⁵²Ti in the f7/2–p3/2 shell model with pairing and quadrupole forces

⁵²Ti is modelled as two protons and ten neutrons outside an inert ⁴⁰Ca core, in the finite basis of the orbits 0f7/2 and 1p3/2 at ε = 0 and 2.1 MeV. They interact only through isovector pairing of time-reversed states, with G = 0.4 MeV (so that a J = 0 pair in one orbit gains (j + ½)G), and the force −0.06 MeV·(r₁r₂/b²)² P₂(cos θ₁₂) between distinct nucleons, for oscillator orbitals of length b. Bound the ground-state energy E, the lowest of 448 levels.

Bounds are rounded outwards (lower ones down, upper ones up). Gaps come from the printed numbers.

Diagonal elements of the interaction V, in MeV:
f7/2–f7/2, J = 0…7: −1.89, −0.23, −0.14, −0.01, 0.10, 0.15, 0.10, −0.14
f7/2–p3/2, J = 2…5: −0.17, 0.03, 0.24, −0.30 (T = 0) and −0.18, 0.09, 0.06, 0.14 (T = 1)
p3/2–p3/2, J = 0…3: −1.04, −0.05, 0.15, −0.05
Between J = 0 pairs in f7/2, p3/2, V ≈ [−1.89, −1.44; −1.44, −1.04].

Average over all determinants of protons (f7/2)², neutrons (f7/2)⁸ (p3/2)². Pair counts times means of the unrounded V, isospin 0 then 1, are 9·(−0.0321) + 36·(−0.0158) for f7/2–f7/2, 2·(−0.0540) + 18·0.0540 for f7/2–p3/2 and 1·(−0.0523) for p3/2–p3/2. With Σε = 4.2, this centroid gives E ≤ 4.16.

H is the sum over 66 pairs of V + (ε₁ + ε₂)/11, whose lowest eigenvalues, with their (J, T), are at least −2.838 (0, 1), −0.341 (1, 0), −0.274 (2, 1) and −0.258 (5, 0). So E ≥ 66·(−2.838) ≥ −187.31. By Yang's bound one pair state holds at most 12·14/(2·24) = 7/2 pairs, so filling the multiplets gives E ≥ (21/2)·(−2.838) + (21/2)·(−0.341) + 45·(−0.274) ≥ −45.71.

Minimizing ⟨H⟩ over two-body density matrices that obey necessary conditions gives a lower bound. Coupled to good angular momentum, the matrix has 30 entries, with ⟨T²⟩ ≥ 20. D, Q and G require ⟨O†O⟩ ≥ 0 for O = aa, a†a† and a†a, and T1 and T2 require ⟨O†O + OO†⟩ ≥ 0 for a†a†a† and a†a†a, in blocks labelled by the rank and isospin of O. Where a row's optimum clearly violates a block not yet imposed, one is named. The last row gives up isospin averaging, to fix exactly Z = 2 valence protons.
conditions | blocks, largest size | E ≥ | gap | violated eigenvalue | time
D | 12, 3 | −187.294 | 4792% | G(1, 0): −5.2 | 10 ms
DQ | 24, 3 | −187.083 | 4786% | G(1, 0): −5.0 | 20 ms
DG | 28, 4 | −4.365 | 118% | Q(5, 0): −0.13 | 50 ms
DQG | 40, 4 | −3.614 | 99% | T2(1/2, 1/2): −0.33 | 50 ms
+T1 | 58, 12 | −1.531 | 45% | T2(11/2, 1/2): −0.043 | 0.1 s
+T2 | 79, 34 | −0.742 | 25% | – | 0.2 s
+sharp Z | 86, 68 | 0.187 | 1.5% | – | 2 s
From above, Hartree–Fock (0.1 s) gives 2.816 and diagonalization (448 states, 30 ms) gives 0.246. So 0.187 ≤ E ≤ 0.246 MeV, with the lower bound from the +sharp Z row, whose own certificate isn't printed. Gaps to that upper bound are shares of 3.914 MeV, the trial state's gain below the centroid.

In the trial state, the DQG certificate's squares make up its gap of 3.860 MeV (G 47%, D 31%, Q 22%). Of its 16 G blocks, these matter most. Listed, from unrounded values, are the lowest eigenvalue at the DQ optimum, the MeV lost if the block is dropped, its squares' value in the trial state, and the main transitions in its leading square (where that is well determined).
block | eigenvalue | loss | value | transitions
(3, 0) | −5.00 | 6.5 | 0.30 | 45% f7/2→f7/2, 26% p3/2→f7/2, 18% f7/2→p3/2
(5, 0) | −5.00 | 4.3 | 0.67 | 56% p3/2→f7/2, 41% f7/2→p3/2
(1, 0) | −5.00 | 3.3 | 0.02 | 100% f7/2→f7/2
(4, 0) | −5.00 | 2.1 | 0.38 | 74% p3/2→f7/2, 25% f7/2→f7/2
(2, 0) | −5.00 | 1.2 | 0.28 | 65% p3/2→f7/2, 31% f7/2→f7/2
(7, 0) | −5.00 | 0.74 | 0.02 | 100% f7/2→f7/2
(0, 1) | 2.33 | 0.051 | 0.11 | 84% p3/2→p3/2, 16% f7/2→f7/2
(0, 0) | 6.00 | 0.014 | 0.05 | –

The orbits' occupations (uncertified), and the number of pairs in the fullest J = 0 isotriplet, with I the total spin:
optimum | f7/2 | p3/2 | pairs | ⟨I²⟩
DQ | 8.00 | 4.00 | 66.00 | −1410.0
DQG | 8.12 | 3.88 | 2.88 | 0.0
+T1 | 9.49 | 2.51 | 2.53 | 0.0
+T2 | 9.78 | 2.22 | 2.30 | 0.9
Hartree–Fock | 9.95 | 2.05 | 1.49 | 10.4
diagonalization | 9.64 | 2.36 | 2.41 | 0

The lowest level of each of these spins, with the same H, has these two lower bounds and upper bound:
I | DQG | +T2, proton number fixed exactly | E ≤
0 | −3.62 | 0.18 | 0.25
2 | −3.53 | 0.39 | 1.86
4 | −3.34 | 0.99 | 2.59
6 | −3.02 | 2.02 | 2.65
8 | −2.57 | 3.55 | 4.29
10 | −1.93 | 5.64 | 6.83
Above the I = 0 level, I = 2 lies at 0.14 to 1.68, I = 4 lies at 0.74 to 2.41 and I = 6 lies at 1.77 to 2.47 MeV, and I = 8 and 10 lie above it too.